First stop band of a dielectric stack of three layers

An infinite stack of period 1 has thicknesses d = 0.8, 0.1 and 0.1 and permittivities ε = 3, 12 and 2. Let ν be the period over the vacuum wavelength, and λ = (2πν)². At normal incidence −(p u′)′ = λ w u, with p = 1 and w = ε. Bound the edges ν₁ and ν₂ of the first gap.

Bounds are rounded outwards (lower ones down, upper ones up). Percentages come from the printed numbers, and those after “at least” are rounded down.

The edges are the two lowest antiperiodic eigenvalues λⱼ = 1/xⱼ, and by Hadamard's theorem the period's transfer matrix has (2 + tr T)/4 = Π(1 − λxⱼ). A layer with r = d/p, m = wd and φ² = λrm multiplies (u, pu′) by [[cos φ, r sin φ/φ], [−λm sin φ/φ, cos φ]]. The running product T is a power series with exact rational coefficients, shown here cut short and rounded:

through layer | r | m | T₁₁ | T₁₂ | T₂₁ | T₂₂
1 | 0.8 | 2.4 | 1 − 0.96λ + 0.1536λ² | 0.8 − 0.256λ | −2.4λ + 0.768λ² | 1 − 0.96λ + 0.1536λ²
2 | 0.1 | 1.2 | 1 − 1.26λ + 0.2934λ² | 0.9 − 0.402λ | −3.6λ + 2.088λ² | 1 − 1.98λ + 0.5382λ²
3 | 0.1 | 0.2 | 1 − 1.63λ + 0.51602λ² | 1 − 0.60933λ | −3.8λ + 2.3767λ² | 1 − 2.17λ + 0.63902λ²

The full, unrounded product has
(2 + tr T)/4 ≈ 1 − 0.95 λ + 0.2887583 λ² − 0.03442256 λ³ + 0.002178309 λ⁴ − 8.540240×10⁻⁵ λ⁵ + …

The xⱼ are the Green's operator's eigenvalues, all positive, and Newton's identities give its traces sₙ = Σ xⱼⁿ:
s₁ = Σr Σm/4 = 1×3.8/4 = 0.95
s₂ ≈ 0.95 s₁ − 0.2887583 × 2 ≈ 0.3249834
s₃ ≈ 0.95 s₂ − 0.2887583 s₁ + 0.03442256 × 3 ≈ 0.1376815
s₄ ≈ 0.95 s₃ − 0.2887583 s₂ + 0.03442256 s₁ − 0.002178309 × 4 ≈ 0.06094397
s₅ ≈ 0.95 s₄ − 0.2887583 s₃ + 0.03442256 s₂ − 0.002178309 s₁ + 8.540240×10⁻⁵ × 5 ≈ 0.02768447

Since x₁ ≤ s₁, ν₁ ≥ 0.163 (Lyapunov, Krein). The ratio sₙ/sₙ₋₁ bounds x₁ from below, being a weighted mean of the xⱼ. Likewise the roots of (s₃ − xs₂)(s₅ − xs₄) = (s₄ − xs₃)² are Ritz values, and bound x₁ and x₂ from below. From these s₂ to s₅, x² − 0.713451x + 0.114729 ≈ 0, so x₁ ≥ 0.46863 and x₂ ≥ 0.244. Each leaves less of s₅ for the other: x₁⁵ + x₂⁵ ≤ s₅, with x₂ ≤ x₁, gives x₁ ≤ 0.48495 and x₂ ≤ 0.348. The exact traces confirm all four. Without rounding, in terms of ν = 1/(2π√x), and ending at other traces, against a true gap of about 0.058981 (uncertified, from the roots of 2 + tr T):

last trace | ν₁ | ν₂ | share of the gap proved
1 | ≥ 0.163 | ≥ 0.230 | none
2 | [0.210, 0.273] | ≥ 0.250 | none
3 | [0.221, 0.245] | ≥ 0.253 | 13.6%
4 | [0.225, 0.239] | [0.257, 0.580] | 30.5%
5 | [0.2285, 0.2325] | [0.269, 0.322] | 61.9%
6 | [0.22985, 0.23034] | [0.2839, 0.2932] | 90.8%
7 | [0.230029, 0.230075] | [0.2882, 0.2896] | 98.5%
8 | [0.2300454, 0.2300496] | [0.28890, 0.28911] | 99.8%
9 | [0.2300469, 0.2300474] | [0.289010, 0.289040] | 99.97%

Nine traces take 15 ms and forbid 0.2300474 < ν < 0.289010, a band 23% as wide as its central frequency. By their upper bounds, the two edges supply at least 50% and 31% of s₁, and 79% and 20% of s₃. The travel time is Σ√(rm) ≈ 1.386 + 0.3464 + 0.1414, so Bragg's condition gives ν ≈ 0.267, inside the gap.